12 repelling beads joined by 15 springs

Classical beads a to l move in a plane. Each of the springs ab, bc, bf, bh, cd, cj, de, ef, ek, fg, fh, hi, hl, ij, ik has the energy r²/2, and each of the 66 pairs of beads adds −ln r, r being their distance. Springs can cross. Enclose the lowest energy E₀.

Bounds are rounded outwards (lower ones down, upper ones up), the best c down, and energies in other dimensions up. Unless stated otherwise, gaps come from the printed bounds.

For any w > 0, −ln r ≥ m(w) − wr²/2 with m = (1 + ln w)/2, and equality at w = 1/r². Giving each pair a weight w leaves Σ m(w) plus a quadratic form in the positions, with the matrix Ω = L − L(w), where L is the springs' graph Laplacian and L(w) that of the weights. So Ω ⪰ 0 proves E₀ ≥ Σ m(w).

Equal weights. The degrees are 1, 4, 3, 2, 3, 4, 1, 4, 3, 2, 2, 1, and det(λ − L) = λ(λ³ − 8λ² + 17λ − 8)(λ⁴ − 11λ³ + 38λ² − 47λ + 18)². Its lowest nonzero root, 0.6571, must cover the eigenvalue 12w of L(w), so w = 0.05475 (rounded down) and E₀ ≥ −62.87.

Paths. There are 15, 27, 21, 3 pairs at graph distances D = 1, 2, 3, 4. Try w = c/D². By Cauchy–Schwarz a pair's r² is at most D times the sum of r² along a shortest path, so it loads each spring there by c/D, shared equally among such paths. The loads, divided by c, are
bc ef hi: 1 + 5/2 + 5/3 + 1/4 = 5.4167
ab fg hl: 1 + 3/2 + 6/3 + 1/4 = 4.75
bf bh fh: 1 + 4/2 + 4/3 + 1/4 = 4.5833
cd cj de ek ij ik: 1 + 3/2 + 3/3 + (1/2)/4 = 3.625
Loads up to 1 keep Ω ⪰ 0, so c ≈ 0.1846. The unrounded c gives m ≈ −0.3447, −1.0379, −1.4434, −1.7310 and E₀ ≥ −68.70. Testing Ω directly allows c = 0.2795, for −55.02.

Free weights. E is convex in the Gram matrix of the beads, so its minimum in 11 dimensions is easy to find, and its unrounded distances give the best w, here rounded down.
pairs | D | r | w | m | r in 2D
ab fg hl | 1 | 2.226 | 0.201 | −0.3022 | 2.25–2.28
bc ef hi | 1 | 2.459 | 0.165 | −0.4009 | 2.45–2.73
bf bh fh | 1 | 2.015 | 0.246 | −0.2012 | 1.39–2.57
cd cj de ek ij ik | 1 | 1.862 | 0.288 | −0.1224 | 1.05–2.21
ac eg il | 2 | 4.032 | 0.0615 | −0.8944 | 3.88–5.01
af ah bg bl fl gh | 2 | 3.882 | 0.0663 | −0.8568 | 3.09–4.65
bd bj df fk hj hk | 2 | 3.594 | 0.0774 | −0.7794 | 3.50–4.39
be bi cf ch eh fi | 2 | 3.409 | 0.086 | −0.7267 | 2.55–3.81
ce ci ei | 2 | 2.766 | 0.13 | −0.5201 | 1.68–3.33
dj dk jk | 2 | 2.989 | 0.111 | −0.5991 | 1.83–3.62
ad aj dg gk jl kl | 3 | 5.291 | 0.0357 | −1.1663 | 4.81–6.53
ae ai cg cl el gi | 3 | 5.490 | 0.0331 | −1.2041 | 4.64–6.05
ag al gl | 3 | 5.021 | 0.0396 | −1.1145 | 3.64–6.46
bk dh fj | 3 | 4.352 | 0.0527 | −0.9716 | 4.23–4.64
ck di ej | 3 | 3.425 | 0.0852 | −0.7314 | 1.49–3.63
ak dl gj | 4 | 6.558 | 0.0232 | −1.3818 | 6.51–6.82
Ω has the diagonal 0.365, 2.63, 1.614, 0.815, 1.614, 2.63, 0.365, 2.63, 1.614, 0.815, 0.815, 0.365, and exact elimination finds only the positive pivots 0.365, 0.880, 1.05, 0.446, 0.713, 1.33, 0.08, 0.112, 0.283, 0.005, 0.001. So E₀ ≥ −50.49. Weights of 14 digits (0.01 s) give −50.43, and with the best of 150 descents in 2D,
−50.43 ≤ E₀ ≤ −47.09.

Relative to the spring energy, which the virial theorem fixes at 33, the gap is 48% with equal weights, 65% with paths, 24% with the best c and 10% with free weights. The relaxed optimum spans 3 dimensions (numerically), with Σx² = 41.5, 22.9, 22.9 along its principal axes. The trial has Σx² = 52.8, 36.3. Of the gap, from unrounded values, 6.7% is the quadratic form Ω, and the tangents lose 93.3%, led by the rows of cd (16.7%), ck (12.9%) and ce (12.2%). The best energies found in 1D (−27.45) and in 3D (−50.42) obey the same bound.